Stretching zero-point energy of cyclopropylsilane

Consider the 8 bonds to hydrogen of cyclopropylsilane (SMILES [SiH3]C1CC1), leaving out all other motion: 1 is C–H (1.097 Å, a = 1.95 Å⁻¹); 2 and 3 are C–H (1.095 Å, a = 1.94 Å⁻¹); 4 and 5 are C–H (1.094 Å, a = 1.94 Å⁻¹); 6 and 7 are Si–H (1.494 Å, a = 1.47 Å⁻¹); 8 is Si–H (1.495 Å, a = 1.47 Å⁻¹). With Δrᵢ a bond's extension and aᵢ its Morse parameter, let xᵢ = aᵢΔrᵢ ∈ ℝ, pᵢ = −i∂/∂xᵢ and yᵢ = 1 − exp(−xᵢ). Wilson's kinetic matrix and B3LYP/def2-SVP force constants, rounded and without couplings under 0.4%, give symmetric matrices g and f. In cm⁻¹, H = p·gp + y·fy, with

p·gp = 68.9p₁² + 68.2(p₂² + p₃² + p₄² + p₅²) + 37.4(p₆² + p₇² + p₈²) − 4.3(p₂p₄ + p₃p₅) − 0.81p₆p₇ − 0.83(p₆p₈ + p₇p₈),
y·fy = 35600y₁² + 36600(y₂² + y₃²) + 36900(y₄² + y₅²) + 32800(y₆² + y₇² + y₈²) + 760y₆y₇ + 670(y₆y₈ + y₇y₈).

Bound its lowest eigenvalue E. All claims are about this model, not about experiment.

Bounds, including any figure marked "at least", are rounded outwards (lower ones down, upper ones up); within lower bounds, ε and d·η/2 are rounded up, and the bonds' energies down. The percentages below come from the printed numbers.

Uncoupled, each bond would be a Morse oscillator with energy √(gᵢᵢfᵢᵢ) − gᵢᵢ/4, in all 1548.9295 + 2·1562.8614 + 2·1569.3232 + 2·1098.2239 + 1098.2239 = 11107.9704. Since |2gᵢⱼpᵢpⱼ| ≤ ε(gᵢᵢpᵢ² + gⱼⱼpⱼ²) for ε = |gᵢⱼ|/√(gᵢᵢgⱼⱼ), and likewise for f, paying for the cross terms leaves the shares (1, 0.968, 0.968, 0.968, 0.968, 0.977, 0.977, 0.976) of the gᵢᵢ and (1, 1, 1, 1, 1, 0.977, 0.977, 0.978) of the fᵢᵢ. So E ≥ 1548.92 + 2·1537.92 + 2·1544.28 + 2·1072.96 + 1072.97 = 10932.21, and with one quantum in bond 6 the next level is at least 13023.33.

Completing a square with any vector field F(x) gives p·gp ≥ div F − F·g⁻¹F. Take F = N(y − η) for a matrix N with diagonal d, so that div F = Σdᵢ(1 − yᵢ), and put η = f⁻¹d/2. What remains is a quadratic form, and

E ≥ tr N − d·η/2 whenever f − Nᵀg⁻¹N ⪰ 0.

For N = diag(1566.1, 1554.7, 1554.7, 1561.2, 1561.2, 1107, 1107, 1106.5) that matrix has the pivots 2.48, 1120, 1120, 3.61, 3.61, 26.0, 9.04, 10.5, and E ≥ 11118.4 − 110.70. The choice N = √(gf) makes the matrix vanish. Its trace is half the sum of the harmonic frequencies 2213.6, 2214.2, 2216.9, 3115.6, 3115.6, 3132.3, 3216.2, 3216.2, which before their rounding is at least 11220.2679. It has d = (1566.15, 1579.71, 1579.71, 1586.18, 1586.18, 1107.44, 1107.44, 1107.45) and η = (0.0220, 0.0216, 0.0216, 0.0215, 0.0215, 0.0165, 0.0165, 0.0165), whose unrounded values give d·η/2 ≤ 112.8655.

From above, take the product of exp(−bᵢ(1 − mᵢ)xᵢ + bᵢyᵢ), with b = (22.73, 23.17, 23.17, 23.26, 23.26, 29.61, 29.61, 29.61) and means ⟨y⟩ = m = (0.022, 0.0216, 0.0216, 0.0215, 0.0215, 0.0165, 0.0165, 0.0165). Its energy is 5497.82 (kinetic) + 5497.88 (variances) + 112.86 (m·fm). Ritz's method multiplies it by polynomials in y. Each distance below is to the best opposite bound, 11107.410305 or 11107.410307, relative to the anharmonic correction 112.8655.

method | bound | distance | time
N diagonal | ≥ 11007.70 | 88% | 40 ms
N on bonds that meet (18 entries) | ≥ 11107.4024 | 0.0070% | 30 ms
N full (64 entries) | ≥ 11107.4024 | 0.0070% | 20 ms
degree 0 (1 function) | ≤ 11108.6 | 1.1% | 50 ms
degree 2 (45 functions) | ≤ 11107.426 | 0.014% | 50 ms
degree 4 (495 functions) | ≤ 11107.410323 | 1.6×10⁻⁵% | 70 ms
degree 6 (3003 functions) | ≤ 11107.410307 | 1.8×10⁻⁶% | 200 ms

Temple's inequality, with the variance 0.0009192 at degree 6 and the next level's bound 13023.33, gives E ≥ 11107.410305. That beats the full N. So 11107.410305 ≤ E ≤ 11107.410307 for cyclopropylsilane, and the uncoupled value is too high by at least 0.56.

Forcing some entries of N to zero, and maximizing its trace again, shows what the 5 kinds of pair with the largest |NᵢⱼNⱼᵢ| are worth; the loss is the fall in the lower bound. Couplings are relative to the geometric mean of the diagonal, and the correlation of the y's is the Ritz state's.

pairs | bonds | in g | in f | correlation | loss
(2,4) (3,5) | C–H, C–H | −0.032 | 0 | −0.016 | 98
(6,8) (7,8) | Si–H, Si–H | −0.011 | 0.010 | −0.011 | 1.5
(6,7) | Si–H, Si–H | −0.011 | 0.012 | −0.011 | 0.58
(4,5) | C–H, C–H | 0 | 0 | 0.000 | <0.3
(1,2) (1,3) | C–H, C–H | 0 | 0 | 0.000 | <0.3

For other masses, recalculate the full N, and the Ritz value at degree 6 with b and m adapted to the new g. A deuteron on bond 1 makes g₁₁ = 37.12 and 10698.745 ≤ E ≤ 10698.754. A deuteron on bond 2 makes g₂₂ = 36.75 and 10694.894 ≤ E ≤ 10694.904. A deuteron on bond 4 makes g₄₄ = 36.75 and 10693.175 ≤ E ≤ 10693.185. A deuteron on bond 6 makes g₆₆ = 19.34 and 10800.640 ≤ E ≤ 10800.649. A deuteron on bond 8 makes g₈₈ = 19.34 and 10800.646 ≤ E ≤ 10800.655. In this model deuterium therefore prefers bond 4 (C–H), by at least 1.7 cm⁻¹.

Gaps and ratios use the printed bounds unless stated. Intermediate decimals and uncertified values are each rounded from full precision. The final lower bound is from Temple's inequality.